Anticommutators of three-fermion operators for the Hubbard model on two triangles that share a side

The number of electrons is free. H is the hopping below for each spin, plus U(n↑ − ½)(n↓ − ½) on each site. Enclose the lowest eigenvalue E₀ for
  (a) the hopping (−2c₁†c₂ − 2c₁†c₃ − c₂†c₃ − 2c₂†c₄ − 2c₃†c₄ + h.c.), with U = 8
  (b) the hopping (−2c₁†c₂ − 2c₁†c₃ − 2c₂†c₃ − 2c₂†c₄ − 2c₃†c₄ + h.c.), with U = 8
  (c) the hopping (−4c₁†c₂ − 4c₁†c₃ − c₂†c₃ − 4c₂†c₄ − 4c₃†c₄ + h.c.), with U = 32
  (d) the hopping (−4c₁†c₂ − 4c₁†c₃ − 2c₂†c₃ − 4c₂†c₄ − 4c₃†c₄ + h.c.), with U = 8

Bounds are rounded outwards (lower ones down, upper ones up). Percentages come from the rounded numbers as printed.

(a) For the annihilator χ of one site and spin, let ζ = 2n − 1 for the opposite spin there. Let η be (U/8)ζχ plus each neighbour's annihilator times a share of that bond's hopping. Then η†η + ηη† is the number r², the sum of the squared coefficients. With A = rχ + η and B = rχ − η, A†A + BB† = 2r(r + K), where K is the site's shares of the bonds plus half its interaction. So K ≥ −r. Take
  at c₁, η = ζc₁ − c₂ − c₃, r² = 1 + 1 + 1 = 3
  at c₂, η = ζc₂ − c₁ − (1/2)c₃ − c₄, r² = 1 + 1 + 1/4 + 1 = 13/4
  at c₃, η = ζc₃ − c₁ − (1/2)c₂ − c₄, r² = 1 + 1 + 1/4 + 1 = 13/4
  at c₄, η = ζc₄ − c₂ − c₃, r² = 1 + 1 + 1 = 3
Each bond's two shares add up to its hopping, so H is the sum of the K over sites and spins, and E₀ ≥ −2(√3 + √13/2 + √13/2 + √3) = −4√3 − 2√13 ≥ −14.1394.

For an upper bound, use a product of dimers, between which hopping has mean 0. A dimer with hopping t and repulsions U and U′ has the ground-state energy −√(4t² + (U + U′)²/16), and a lone electron has −U/4. Take the dimers 1–3 and 2–4. Then E₀ ≤ −√(16 + 16) − √(16 + 16) = −8√2 ≤ −11.3137.

Hence −14.1394 ≤ E₀ ≤ −11.3137, a gap of 85% of the trial energy's depth below the level of separate atoms (at −8). Numerically (uncertified) E₀ ≈ −12.2274, so the lower bound has 68% of the slack.

(b) Take
  at c₁, η = ζc₁ − c₂ − c₃, r² = 1 + 1 + 1 = 3
  at c₂, η = ζc₂ − c₁ − c₃ − c₄, r² = 1 + 1 + 1 + 1 = 4
  at c₃, η = ζc₃ − c₁ − c₂ − c₄, r² = 1 + 1 + 1 + 1 = 4
  at c₄, η = ζc₄ − c₂ − c₃, r² = 1 + 1 + 1 = 3
So E₀ ≥ −2(√3 + 2 + 2 + √3) = −8 − 4√3 ≥ −14.9283.

Take the dimers 1–3 and 2–4. Then E₀ ≤ −√(16 + 16) − √(16 + 16) = −8√2 ≤ −11.3137.

Hence −14.9283 ≤ E₀ ≤ −11.3137, a gap of 109% of the trial energy's depth below the level of separate atoms (at −8). Numerically E₀ ≈ −12.2935, so the lower bound has 73% of the slack.

(c) Take
  at c₁, η = 4ζc₁ − 2c₂ − 2c₃, r² = 16 + 4 + 4 = 24
  at c₂, η = 4ζc₂ − 2c₁ − (1/2)c₃ − 2c₄, r² = 16 + 4 + 1/4 + 4 = 97/4
  at c₃, η = 4ζc₃ − 2c₁ − (1/2)c₂ − 2c₄, r² = 16 + 4 + 1/4 + 4 = 97/4
  at c₄, η = 4ζc₄ − 2c₂ − 2c₃, r² = 16 + 4 + 4 = 24
So E₀ ≥ −2(2√6 + √97/2 + √97/2 + 2√6) = −8√6 − 2√97 ≥ −39.2937.

Take the dimers 1–3 and 2–4. Then E₀ ≤ −√(64 + 256) − √(64 + 256) = −16√5 ≤ −35.7770.

Hence −39.2937 ≤ E₀ ≤ −35.7770, a gap of 93% of the trial energy's depth below the level of separate atoms (at −32). Numerically E₀ ≈ −37.2843, so the lower bound has 57% of the slack.

(d) Take
  at c₁, η = ζc₁ − (3/2)c₂ − (3/2)c₃, r² = 1 + 9/4 + 9/4 = 11/2
  at c₂, η = ζc₂ − (5/2)c₁ − c₃ − (5/2)c₄, r² = 1 + 25/4 + 1 + 25/4 = 29/2
  at c₃, η = ζc₃ − (5/2)c₁ − c₂ − (5/2)c₄, r² = 1 + 25/4 + 1 + 25/4 = 29/2
  at c₄, η = ζc₄ − (3/2)c₂ − (3/2)c₃, r² = 1 + 9/4 + 9/4 = 11/2
So E₀ ≥ −2(√22/2 + √58/2 + √58/2 + √22/2) = −2√22 − 2√58 ≥ −24.6124.

Take the dimers 1–3 and 2–4. Then E₀ ≤ −√(64 + 16) − √(64 + 16) = −8√5 ≤ −17.8885.

Hence −24.6124 ≤ E₀ ≤ −17.8885, a gap of 68% of the trial energy's depth below the level of separate atoms (at −8). Numerically E₀ ≈ −19.3938, so the lower bound has 78% of the slack.